Lower bounds from spin-reflection positivity for a 12-site piece of the triangular lattice in the attractive Hubbard model

The sites, with one orbital each, lie on a triangular grid:

 1   2   3
   4   5   6   7   8
         9  10  11
          12

The 21 nearest-neighbour bonds are 1–2–3, 4–5–6–7–8, 9–10–11, 1–4, 2–4, 2–5, 3–5, 3–6, 5–9, 6–9, 6–10, 7–10, 7–11, 8–11, 9–12 and 10–12. The Hamiltonian is H = −t Σ hᵢⱼ + U Σ nᵢ↑nᵢ↓, where hᵢⱼ = Σσ (c†ᵢσ cⱼσ + h.c.) hops along a bond. Here t = 1 and U = −8, so energies are in units of t.

E(N) is the lowest energy of this finite lattice model with N electrons. We certify E(4) and its even neighbours.

Bounds are rounded outwards (lower ones down, upper ones up), unless marked ≈. Differences and percentages come from the printed numbers, and errors marked < are rounded up.

Every multiplet of 4 electrons has a state with two of each spin. Its amplitudes form a 66×66 matrix W, indexed by the up and down occupations a and b. H acts as L(W) = TW + WT + D∘W, where T is the one-body operator for two spinless fermions, ∘ multiplies entries and D(a, b) = −8a·b. So D is minus a Gram matrix.

Replacing a Hermitian W by |W| can't raise that term and changes no other, so some lowest state has W₀ ⪰ 0 (Lieb). If W ≻ 0 and L(W) ⪰ eW, then E(4) tr(W₀W) = tr(W₀L(W)) ≥ e tr(W₀W). This matrix form of Barta's bound needs only 66×66 factorizations for 4,356 amplitudes. The one-electron levels are −3.896, −2.820, −1.676, −0.970, 0.159, 0.247, 0.693, 1, 1.365, 1.731, 2.034 and 2.133. W = 1 has L(W) = 2T − 16, so the lowest two give e ≈ 2×(−6.716) − 16 = −29.432. The best determinant found gives −19.04456 and a converged Lanczos vector −20.52816. Errors below are measured from the latter, as shares of the correlation energy between the two, 1.48360.

The matrix exp(−βT) is a number-projected BCS state, and multiplying its entries by exp(−gD), a Gutzwiller factor, keeps it positive. With tr W² = 1 and δ = 10⁻⁷ added to the diagonal, the largest e and the Rayleigh quotient bracket E(4) (a dash is below −100):

β | g = 0 | g = 0.05 | g = 0.1 | g = 0.2 | g = 0.3
0.1 | [−25.2, −18.2] | [−26.3, −17.6] | [−27.2, −17.1] | [−28.4, −16.5] | [−29.0, −16.2]
0.2 | [−22.4, −19.5] | [−23.9, −18.8] | [−25.2, −18.1] | [−27.2, −17.0] | [−28.4, −16.4]
0.3 | [−28.6, −19.84] | [−22.2, −19.65] | [−23.7, −18.9] | [−26.2, −17.5] | [−27.8, −16.7]
0.5 | [−74, −19.0] | [−25.8, −20.06] | [−21.7, −19.97] | [−24.6, −18.4] | [−26.8, −17.2]
1 | [–, −17.3] | [−40, −19.2] | [−24.9, −20.24] | [−23.1, −19.5] | [−25.5, −17.9]
2 | [–, −16.6] | [−49, −18.5] | [−34, −19.85] | [−28.7, −19.69] | [−28.7, −18.1]

The best lower bound here, at β = 0.5 and g = 0.1, errs by 79%, and the best upper bound, at β = 1 and g = 0.1, by 19%. Lanczos vectors grown from W = 1 needn't be positive, so δ is tuned for their lower bounds.

steps | least eigenvalue of W | δ | E(4) ≥ | error | E(4) ≤ | error
4 | 0.02 | 0.03 | −21.91 | 93% | −20.038 | 33%
8 | −0.01 | 0.03 | −22.38 | 125% | −20.487 | 2.8%
12 | 0.003 | 0.003 | −21.22 | 47% | −20.5255 | 0.18%
16 | 7×10⁻⁴ | 0.003 | −20.84 | 21% | −20.52787 | 0.020%
24 | 0.001 | 10⁻⁴ | −20.554 | 1.7% | −20.52816 | <0.0007%

After 76 Lanczos steps, W's eigenvalues begin 0.722, 0.313, 0.274, 0.230 and 0.205. With δ = 10⁻⁷ it proves −20.52818 ≤ E(4) ≤ −20.52816, in 0.04 s. Other sectors go the same way.

N | size of W | free electrons | E(N) ≥ | E(N) ≤ | E(N) − E(N − 2)
2 | 12 | −7.792 | −10.6662 | −10.6661 | –
4 | 66 | −13.432 | −20.5282 | −20.5281 | [−9.8621, −9.8619]
6 | 220 | −16.784 | −29.5288 | −29.5287 | [−9.0007, −9.0005]
8 | 495 | −18.724 | −38.0477 | −38.0476 | [−8.5190, −8.5188]

So at N = 4 the next pair costs 0.8612 to 0.8616 more than the last, against 2.288 for free electrons.